Grand potential of free fermions on the square lattice with second neighbours at T = 1

The infinite square lattice with second neighbours has a site at each integer (r₁,r₂). Sites that differ by (1,0) or (0,1) share a bond of type 1, and those that differ by (1,−1) or (1,1) share a bond of type 2. Spinless fermions hop with the one-particle matrix h, whose elements are −1 on type 1 and −2 on type 2, at zero chemical potential. With Boltzmann's constant 1, bound W = −T ln 2 − Ω, where Ω is the grand potential per site.

Bounds are rounded outwards (lower ones down, upper ones up), and the gaps between them come from the printed numbers.

Over h's eigenvalues ε, Ω = ⟨ε⟩/2 − T⟨ln 2cosh(ε/2T)⟩. So W is the mean of g(x) = ln cosh((1/2)√x) over the spectrum of x = h². As a sum of T ln(1 + x/ν²) over Matsubara frequencies ν, g has derivatives of alternating sign. The largest absolute row sum of h is 12, so x ≤ 144.

Summing the squares in a row of hᵏ gives the diagonal of h²ᵏ.
h²: 4×2² + 4×1² = 20; h⁴: 20² + 4×9² + 4×8² + 12×4² + 4×2² = 1188; h⁶: 4×108² + 4×81² + 48² + 8×39² + 8×30² + 4×25² + 4×24² + 12×12² + 4×8² = 101360; h⁸: 1188² + 4×768² + 4×736² + 8×488² + 4×456² + 4×454² + 4×240² + 8×152² + 8×148² + 4×145² + 8×104² + 8×88² + 4×48² + 8×32² + 4×16² = 10340260.

For k = 0, 1, …, the moments mₖ = ⟨xᵏ⟩ begin 1, 20, 1188, 101360, 10340260, 1162864080, 138359667600, 17046986711040. The means of (144 − x)xᵏ begin 124, 1692, 69712, 4255580, 326133360, 29092759920.

A Gauss, Radau or Lobatto rule replaces the spectrum by a few weighted nodes with the same moments up to order K, fixing none, one or both ends of x's range as nodes. The others are the roots of a polynomial that is orthogonal under the weight which vanishes at those ends. The rule integrates a Hermite interpolant of g, whose remainder has one sign, so rules with a node at 0 give lower bounds and the others upper bounds.
K = 1: Lobatto gives (31/36) g(0) + (5/36) g(144), so W ≥ 0.737.
   Gauss gives g(20), so W ≤ 1.555.
K = 2: Radau gives (197/297) g(0) + (100/297) g(297/5), so W ≥ 1.064.
   Radau gives 0.9512 g(423/31) + (197/4041) g(144) ≈ 1.121 + 0.259, so W ≤ 1.380.
K = 3: Lobatto gives 0.5759 g(0) + 0.3995 g(41.20) + 0.02459 g(144) ≈ 0 + 1.006 + 0.130, so W ≥ 1.136.
   Gauss, from the roots of 197x² − 19400x + 153964, gives 0.8607 g(8.706) + 0.13932 g(89.771) ≈ 0.7171 + 0.5635, so W ≤ 1.281.
K = 4: Radau, from the roots of 38491x² − 5399345x + 125648705, gives 0.5045 g(0) + 0.42909 g(29.457) + 0.066419 g(110.82) ≈ 0 + 0.8689 + 0.3036, so W ≥ 1.172.
   Radau, from the roots of 361339x² − 25608701x + 146292401, gives 0.7864 g(6.267) + 0.19753 g(64.605) + 0.01604 g(144) ≈ 0.5011 + 0.6570 + 0.0851, so W ≤ 1.244.

Gaps are relative to the last row's midpoint, W ≈ 1.21, and some odd K are skipped.
K | W ≥ | W ≤ | gap/W
5 | 1.187 | 1.223 | 3.0%
6 | 1.196 | 1.216 | 1.7%
7 | 1.2011 | 1.2110 | 0.82%
8 | 1.2033 | 1.2087 | 0.45%
10 | 1.2050 | 1.2067 | 0.14%
12 | 1.20560 | 1.20608 | 0.040%
14 | 1.20576 | 1.20591 | 0.012%
16 | 1.205814 | 1.205861 | 0.0039%
18 | 1.205829 | 1.205845 | 0.0013%
20 | 1.2058347 | 1.2058395 | 0.00040%
These rules and 20 exact moments took 0.2 s. The high-temperature series begins 5/2 − 99/16 + 1267/36 − 1255603/4608 ≈ −241.0, with growing terms. At K = 8, knowing only x ≤ 288 gives W ≤ 1.2101, and having no ceiling W ≤ 1.2110, which multiply the gap by 1.3 and 1.4.

The derivatives of ½√x tanh(√x/2T) and of √x alternate too. At K = 20, the first gives the energy −1.609209 ≤ ⟨H − μN⟩ ≤ −1.609154 per site, hence for the entropy s = (⟨H − μN⟩ − Ω)/T, 0.289772 ≤ s ≤ 0.289833. The second gives −1.749 ≤ Ω ≤ −1.712 at T = 0.